Barta and Temple with polynomials for a quadratic-plus-quartic potential in a ball

(a) A particle in the unit ball, with ψ = 0 on the boundary, has H = −∇² + V with V = −4r² − 20r⁴ (ħ²/2m = 1). E₀ is its lowest energy. Enclose E₀.
(b) As in (a), with V = −12r² − 20r⁴.

Bounds are rounded outwards (lower ones down, upper ones up), the second level without V is rounded down, and energy variances are rounded up. Gaps and percentages come from the rounded numbers as printed.

(a) The ground state has no node, so work among radial states. Here ∇²ψ = ψ″ + 2ψ′/r, with weight r².

If ψ > 0 inside, Barta's inequality gives E₀ ≥ inf U, where U = Hψ/ψ.

For ψ = (1 − r²)(1 + r²/6) = 1 − 5r²/6 − r⁴/6, Hψ = 5 − 2r²/3 − 50r⁴/3 + 52r⁶/3 + 10r⁸/3, and
  (1 − r)(1 + r)(6 + r²)(U − 5) = 21r² − 95r⁴ + 104r⁶ + 20r⁸ = r²(r² − 1/2)²(52 + 20r²) + 72r²(r² − 1/3)² ≥ 0
so E₀ ≥ 5.

For ψ = (1 − r²)(1 + r²/16 − r⁴/8) = 1 − 15r²/16 − 3r⁴/16 + r⁶/8, Hψ = 45/8 − r²/4 − 43r⁴/2 + 39r⁶/2 + 13r⁸/4 − 5r¹⁰/2, and
  (1 − r)(1 + r)(16 + r² − 2r⁴)(U − 21/4) = 6 + 299r²/4 − 1313r⁴/4 + 603r⁶/2 + 52r⁸ − 40r¹⁰ = r²(r² − 11/20)²[(1 − r²)(32 + 40r²) + 1452/5] + (2397/100)(r² − 1/2)² + 3/400 + 597r²/500 ≥ 0
so E₀ ≥ 21/4 = 5.25.

Without V the second level of this sector is 4π² > 39. As
  V + 24 = 24 − 4r² − 20r⁴ = (1 − r²)(24 + 20r²) ≥ 0
H's second level is E₁ ≥ 39 − 24 = 15 = ρ. If E₁ ≥ ρ, then (H − E₀)(H − ρ) ≥ 0, so a state of mean energy η < ρ and variance σ² gives Temple's bounds η − σ²/(ρ − η) ≤ E₀ ≤ η.

For ψ = 1 − 5r²/4 + r⁴/4, (H − 6)ψ = 3/2 − 3r²/2 − 33r⁴/2 + 24r⁶ − 5r⁸. Averaging over the normalized measure, ⟨rⁿ⟩ = 3/(n + 3). Then
  ‖ψ‖² = ⟨1 − 5r²/2 + 33r⁴/16 − 5r⁶/8 + r⁸/16⟩ = 1 − 3/2 + 99/112 − 5/24 + 3/176 = 89/462
  (ψ, (H − 6)ψ) = ⟨3/2 − 27r²/8 − 57r⁴/4 + 177r⁶/4 − 313r⁸/8 + 49r¹⁰/4 − 5r¹²/4⟩ = 3/2 − 81/40 − 171/28 + 59/4 − 939/88 + 147/52 − 1/4 = 487/20020
  ‖(H − 6)ψ‖² = ⟨9/4 − 9r²/2 − 189r⁴/4 + 243r⁶/2 + 741r⁸/4 − 777r¹⁰ + 741r¹² − 240r¹⁴ + 25r¹⁶⟩ = 9/4 − 27/10 − 81/4 + 81/2 + 2223/44 − 2331/13 + 741/5 − 720/17 + 75/19 = 149553/184756
so η = 6 + (487/20020)/(89/462) = 70881/11570 and σ² = (149553/184756)/(89/462) − (1461/11570)² < 4.19. Thus E₀ ≥ 70881/11570 − 4.19/(15 − 70881/11570) > 5.65.

So 5.65 ≤ E₀ ≤ 6.13, a gap of 4.7% of the kinetic energy (10.3). Numerically (uncertified) E₀ ≈ 6.083. On the same scale the lower bounds 5.00, 5.25 and 5.65 miss it by 11%, 8.1% and 4.2%, and the upper by 0.46%.

(b) For ψ = (1 − r²)(1 + r²/2) = 1 − r²/2 − r⁴/2, Hψ = 3 − 2r² − 14r⁴ + 16r⁶ + 10r⁸, and
  (1 − r)(1 + r)(2 + r²)(U − 13/8) = 11/4 − 19r²/8 − 211r⁴/8 + 32r⁶ + 20r⁸ = r²(r² − 9/20)²(50 + 20r²) + (625/44)(r² − 11/25)² + 163r⁴/440 ≥ 0
so E₀ ≥ 13/8 > 1.62.

For ψ = (1 − r²)(1 + 3r²/5 − 2r⁴/5) = 1 − 2r²/5 − r⁴ + 2r⁶/5, Hψ = 12/5 + 8r² − 32r⁴ + 20r⁶ + 76r⁸/5 − 8r¹⁰, and
  (1 − r)(1 + r)(1 + r²)(5 − 2r²)(U − 12/5) = 224r²/5 − 148r⁴ + 476r⁶/5 + 76r⁸ − 40r¹⁰ = r²(r² − 1/2)²[(1 − r²)(4 + 40r²) + 366/5] + 64r²(r² − 5/8)² + r²/2 + r⁴/5 ≥ 0
so E₀ ≥ 12/5 = 2.4.

As
  V + 32 = 32 − 12r² − 20r⁴ = (1 − r²)(32 + 20r²) ≥ 0
H's second level is E₁ ≥ 39 − 32 = 7 = ρ.

For ψ = 1 − r², (H − 3)ψ = 3 − 9r² − 8r⁴ + 20r⁶. Averaging over the normalized measure, ⟨rⁿ⟩ = 3/(n + 3). Then
  ‖ψ‖² = ⟨1 − 2r² + r⁴⟩ = 1 − 6/5 + 3/7 = 8/35
  (ψ, (H − 3)ψ) = ⟨3 − 12r² + r⁴ + 28r⁶ − 20r⁸⟩ = 3 − 36/5 + 3/7 + 28/3 − 60/11 = 124/1155
  ‖(H − 3)ψ‖² = ⟨9 − 54r² + 33r⁴ + 264r⁶ − 296r⁸ − 320r¹⁰ + 400r¹²⟩ = 9 − 162/5 + 99/7 + 88 − 888/11 − 960/13 + 80 = 20868/5005
so η = 3 + (124/1155)/(8/35) = 229/66 and σ² = (20868/5005)/(8/35) − (31/66)² < 18.1. Thus E₀ ≥ 229/66 − 18.1/(7 − 229/66) > −1.66.

So 2.40 ≤ E₀ ≤ 3.47, a gap of 10% of the kinetic energy (10.7). Numerically (uncertified) E₀ ≈ 3.397. On the same scale the lower bounds 1.62, 2.40 and −1.66 miss it by 17%, 9.3% and 47%, and the upper by 0.68%.